Bounds on ground-state correlations in the attractive Hubbard model on the chain at n = 3/4

Spin-½ electrons move on an infinite one-dimensional lattice. The bonds are j–(j+1). Each site has two bonds.

  H = −Σ_bonds t T_ij + Σ_sites U d_i,

with T_ij = Σ_σ (c†_iσ c_jσ + h.c.), n_i = n_i↑ + n_i↓ and d_i = n_i↑ n_i↓. Here t = 1 and U = −1. There are n = 3/4 electrons per site, and e is the ground-state energy per site. What can be proved about ⟨d_0⟩ and ⟨S_0·S_1⟩, with S_i the spin at i, and about other local means, in any ground state averaged over the translations and point symmetries of H?

Bounds and proved ranges are rounded outwards (lower ends down, upper ends up), and a tiny safety margin can shift even round values. Percentages and ratios come from the printed numbers.

Averaging also over spin rotations changes none of the means bounded here. The state's expectation values (moments) have the given density, and obey four more kinds of constraint. Minimizing and maximizing a mean over all symmetric moments that do so is a semidefinite program, whose dual certifies the range.

Positivity: ⟨O†O⟩ ≥ 0 for every O on one bond, and for all linear combinations of the following. Operators are taken from windows: those of radius 0 to 7, counted in bonds, around the site 0 hold 1, 3, 5, 7, 9, 11, 13 and 15 sites. The largest supplies c_i; b_i. That of radius 6 supplies S_i; {n_i, n_i²}; c_i c_i; c†_i c_j; c_i c_j; ñ_i c_j; S_i c_j; c†_i c_j c_j; S_i S_j. Here a pair i, j is a bond; ñ_i = n_i − 1; b_iσ = (2n_i,−σ − 1)c_iσ. Adjoints and all spin components are included. These involve 670 moments and give e ≥ −1.3452.

Energy: a ground state lies below every trial state. Uncorrelated sites, filled at random so as to minimize just the on-site terms, have energy −0.375. A Hartree–Fock state with no appreciable local spins and about equal densities on all sites gives e ≤ −1.3169. Matrix-product states of bond dimension 16, 40 and 100 give e ≤ −1.3260, −1.3311 and −1.3320. So the moments' energy is held below −1.3320.

Stationarity: ⟨[H, O]⟩ = 0 for every number-conserving O. A search among O of low degree gave 16 independent equations with no new moments, raising the bound to −1.3440. An example follows. We write P_ij = c†_i↑ c†_i↓ c_j↓ c_j↑ + h.c., X_ij = Σ_σ (c†_iσ c_jσ + h.c.) n_i,−σ, Y_ij = Σ_σ (c†_iσ c_jσ + h.c.)(n_i,−σ − n_j,−σ)², S_ij = ½ c†_i σ c_j + h.c. (σ being the Pauli matrices) and R_kij = c†_k↑ c†_k↓ (c_i↓ c_j↑ + c_j↓ c_i↑) + h.c.
O = Σ_σ n_i,−σ c†_iσ c_jσ − h.c., with i = 2, j = 1, gives after merging equivalent terms
  4⟨d_1⟩ − ⟨n_1 n_2⟩ + 4⟨S_1·S_2⟩ + 2⟨P_12⟩ − 0.5⟨Y_12⟩ + ⟨X_02⟩ − 0.5⟨n_2 T_13⟩ + 2⟨S_2·S_13⟩ + ⟨R_213⟩ = 0.
From the best trial state's unrounded means these terms are about 0.69, −0.36, −0.44, 0.44, −0.39, 0.16, 0.02, −0.47 and 0.35, which cancel to two decimals. Without stationarity, the moments found at the lowest and highest ⟨d_0⟩ make it −0.31 and 0.36.

Stability: the state is a ground state of H − μN for some chemical potential μ, so ⟨O†[H − μN, O]⟩ ≥ 0. This is imposed for linear combinations of one-site operators from the window of radius 6. Since μ is unknown, they have to conserve N. For Hermitian O it is the sum rule ⟨[O, [H, O]]⟩ ≥ 0:
  O = d_0 gives 2⟨X_01⟩ ≥ 0;
  O = n_0 gives 2⟨T_01⟩ ≥ 0.

The table has the proved ranges as constraints are added, and then as some are weakened again.
constraints | ⟨d_0⟩ | ⟨S_0·S_1⟩ | seconds
single bonds and energy | 0.0474 to 0.3267 | −0.4372 to −0.0374 | <0.1
positivity and energy | 0.1489 to 0.2138 | −0.1384 to −0.0850 | 7
+ stationarity | 0.1588 to 0.1935 | −0.1276 to −0.1004 | 8
+ stability | 0.1588 to 0.1935 | −0.1276 to −0.1004 | 9
all four, with the mean-field ceiling −1.3169 | 0.1506 to 0.1998 | −0.1356 to −0.0934 | 6
no energy ceiling | 0.0000 to 0.3751 | −0.2778 to 0.1876 | 4
no energy ceiling and no stability | 0.0000 to 0.3751 | −0.2802 to 0.1876 | 6
For ⟨d_0⟩, stationarity narrows the range by 47%. With no ceiling it is 11 times as wide. For ⟨S_0·S_1⟩, stationarity narrows the range by 49%. With no ceiling it is 17 times as wide.

With all constraints, the proved ranges are these, beside uncertified values.
mean | bonds apart | proved range | best trial state | mean field
⟨d_0⟩ | 0 | 0.1588 to 0.1935 | 0.1721 | 0.1406
⟨T_01⟩ | 1 | 1.138 to 1.174 | 1.160 | 1.176
⟨T_02⟩ | 2 | 0.394 to 0.471 | 0.439 | 0.450
⟨T_03⟩ | 3 | −0.213 to −0.113 | −0.158 | −0.162
⟨T_04⟩ | 4 | −0.368 to −0.219 | −0.307 | −0.318
⟨S_0·S_1⟩ | 1 | −0.1276 to −0.1004 | −0.1108 | −0.1297
⟨S_0·S_2⟩ | 2 | −0.053 to 0.005 | −0.017 | −0.019
⟨S_0·S_3⟩ | 3 | −0.066 to 0.058 | −0.004 | −0.002
⟨S_0·S_4⟩ | 4 | −0.074 to 0.062 | −0.007 | −0.010
⟨n_0 n_1⟩ | 1 | 0.289 to 0.418 | 0.360 | 0.390
⟨n_0 n_2⟩ | 2 | 0.445 to 0.621 | 0.536 | 0.537
⟨n_0 n_3⟩ | 3 | 0.390 to 0.728 | 0.564 | 0.559
⟨n_0 n_4⟩ | 4 | 0.364 to 0.739 | 0.544 | 0.550
⟨P_01⟩ | 1 | 0.186 to 0.281 | 0.219 | 0.173
⟨P_02⟩ | 2 | −0.028 to 0.140 | 0.046 | 0.025
⟨P_03⟩ | 3 | −0.125 to 0.147 | 0.015 | 0.003

The sign of the spin correlation is antiferromagnetic for ⟨S_0·S_1⟩, and left open for ⟨S_0·S_2⟩, ⟨S_0·S_3⟩ and ⟨S_0·S_4⟩. The ranges exclude the mean-field value of ⟨d_0⟩, ⟨T_01⟩, ⟨S_0·S_1⟩ and ⟨P_01⟩. The energy itself is known to 1.3% of the 0.9570 gained over the uncorrelated sites: −1.3440 ≤ e ≤ −1.3320.